Is there a complete gap above band 1 of a rectangular lattice with plane group p2mm?

An atom in the infinite continuum has H = −∇² + V with

V = 2 cos x + 2 cos x cos y.

The coordinates are the phases bᵢ·r of the cell's reciprocal basis, so ∇² = ∂x² + 2∂y², with energies in units of ħ²b₁²/2m. Reciprocal vectors G = (h, j) have integer entries, and |G|² = h² + 2j². Bound Δ = min E₂(k) − max E₁(k), over the whole Brillouin zone of the primitive cell.

Bounds are rounded outwards (lower ones down, upper ones up), and squared distances are rounded up. Percentages and bounds on Δ come from the printed numbers, unless marked “before rounding” or “by slope”.

Term by term, V ≥ v = −(2×1 + 2×1) = −4.

Symmetry and time reversal leave 1/4 of the zone, a quadrilateral with corners Γ = (0, 0), X = (1/2, 0), Y = (0, 1/2) and S = (1/2, 1/2), where |k|² ≤ 3/4. Plane waves up to a cutoff give upper bounds. On the rest H(k) ≥ d(G) = (|G| − |k|max)² − 4. If every d exceeds 0.6, subtracting Σ V|G⟩⟨G|V/(d − 0.6) over them (Schur) gives a lower matrix, whose levels below 0.6 are lower bounds at every k. Where a coarse search puts the edges, the two matrices give:

G² up to | waves | least d | E₁ at S | E₂ at Y
4 | 11 | (√6 − 0.866)² − 4 ≈ −1.5 | ≤ −1.25, no lower bound | ≤ 0.07, no lower bound
11 | 27 | (√12 − 0.866)² − 4 ≈ 2.8 | [−1.526, −1.461] | [−0.071, −0.026]
22 | 51 | (√24 − 0.866)² − 4 ≈ 12.3 | [−1.47729, −1.47715] | [−0.03812, −0.03807]

With 51 waves, the symmetry points and corners show that Δ ≤ −0.03 + 1.48 = 1.45:

k | levels for V = 0 | E₁ | E₂
Γ | 0, 1 (×2) | [−1.58, −1.57] | [0.52, 0.53]
X | 1/4 (×2) | [−1.58, −1.57] | [0.41, 0.42]
Y | 1/2 (×2) | [−1.48, −1.47] | [−0.04, −0.03]
S | 3/4 (×4) | [−1.48, −1.47] | [−0.02, −0.01]

In between, use that H(k) − |k|² is affine in k. Cut the domain into six cells and freeze the lowest state of each centre. Its energy is at least E₁ and convex in k, so the corners prove E₁ ≤ −1.39:

corners | top Ritz value there
Γ, (0, 1/4), (1/4, 1/4) | −1.53, −1.51, −1.49
Γ, X, (1/4, 1/4) | −1.50, −1.50, −1.49
(0, 1/4), Y, (1/4, 1/4) | −1.50, −1.39, −1.48
(1/4, 1/4), Y, S | −1.45, −1.39, −1.39
(1/4, 1/4), X, (1/2, 1/4) | −1.49, −1.53, −1.51
(1/4, 1/4), (1/2, 1/4), S | −1.48, −1.50, −1.39

For E₂, cut the domain afresh, and in each cell add to the lower matrix a large multiple of the projector on the centre's lowest state. That has rank one, so the least eigenvalue μ is still at most E₂. For any point c, μ − |k − c|² is concave in k, so its least value at the corners bounds the whole cell. With rounded entries this gives E₂ ≥ −0.12:

corners | μ there | c | squared distance to c | least difference
Γ, (0, 1/4), (1/4, 1/4) | 0.51, 0.22, 0.23 | (0.1, 0.25) | 0.14, 0.01, 0.03 | 0.20
Γ, X, (1/4, 1/4) | 0.46, 0.36, 0.21 | (0.28, 0.22) | 0.18, 0.15, 0.01 | 0.20
(0, 1/4), Y, (1/4, 1/4) | 0.22, −0.12, 0.23 | Y | 0.13, 0, 0.19 | −0.12
(1/4, 1/4), Y, S | 0.17, −0.06, −0.04 | (0.23, 0.5) | 0.13, 0.06, 0.08 | −0.12
(1/4, 1/4), X, (1/2, 1/4) | 0.24, 0.41, 0.25 | (0.36, 0.25) | 0.02, 0.15, 0.02 | 0.22
(1/4, 1/4), (1/2, 1/4), S | 0.23, 0.24, −0.09 | S | 0.19, 0.13, 0 | −0.09

Conversely, E₁ ≥ −1.47729 at S and E₂ ≤ −0.03807 at Y, so Δ ≤ 1.43922. The slack is the distance to that, as a share of its size. Now bisect the worst cell repeatedly, each half keeping its parent's bound if that is better. Here the corner values and distances aren't rounded. For comparison, the last column uses only that √(E + 4) has slope at most 1 in k, with at least as many cells.

cells | max E₁ ≤ | min E₂ ≥ | Δ ≥ | slack | time | Δ ≥, by slope
2 + 2 | −1.22 | −0.23 | 0.99 | 31% | 12 ms | −2.01
6 + 6 | −1.39 | −0.12 | 1.27 | 12% | 50 ms | −0.50
24 + 24 | −1.465 | −0.042 | 1.423 | 1.1% | 0.2 s | 0.52
100 + 100 | −1.47657 | −0.03812 | 1.43845 | 0.054% | 0.8 s | 1.06
400 + 100 | −1.47715 | −0.03812 | 1.43903 | 0.013% | 1.5 s | 1.28

So 1.43903 ≤ Δ ≤ 1.43922, and the gap is complete. Before rounding, the cutoff's uncertainty in the two levels behind the upper bound makes up nearly all of this interval. Discarding the cells whose bounds rule them out puts the maximum within 0.35 of S and the minimum within 0.041 of Y, up to symmetry, so the gap is indirect.

The same proof at other depths gives:

V scaled by | max E₁ | min E₂ | Δ
0.25 | [0.30, 0.31] | [0.44, 0.45] | [0.13, 0.15]
0.5 | [−0.23, −0.22] | [0.35, 0.36] | [0.57, 0.59]
0.75 | [−0.84, −0.83] | [0.18, 0.19] | [1.01, 1.03]
1 | [−1.47729, −1.47715] | [−0.03812, −0.03807] | [1.43903, 1.43922]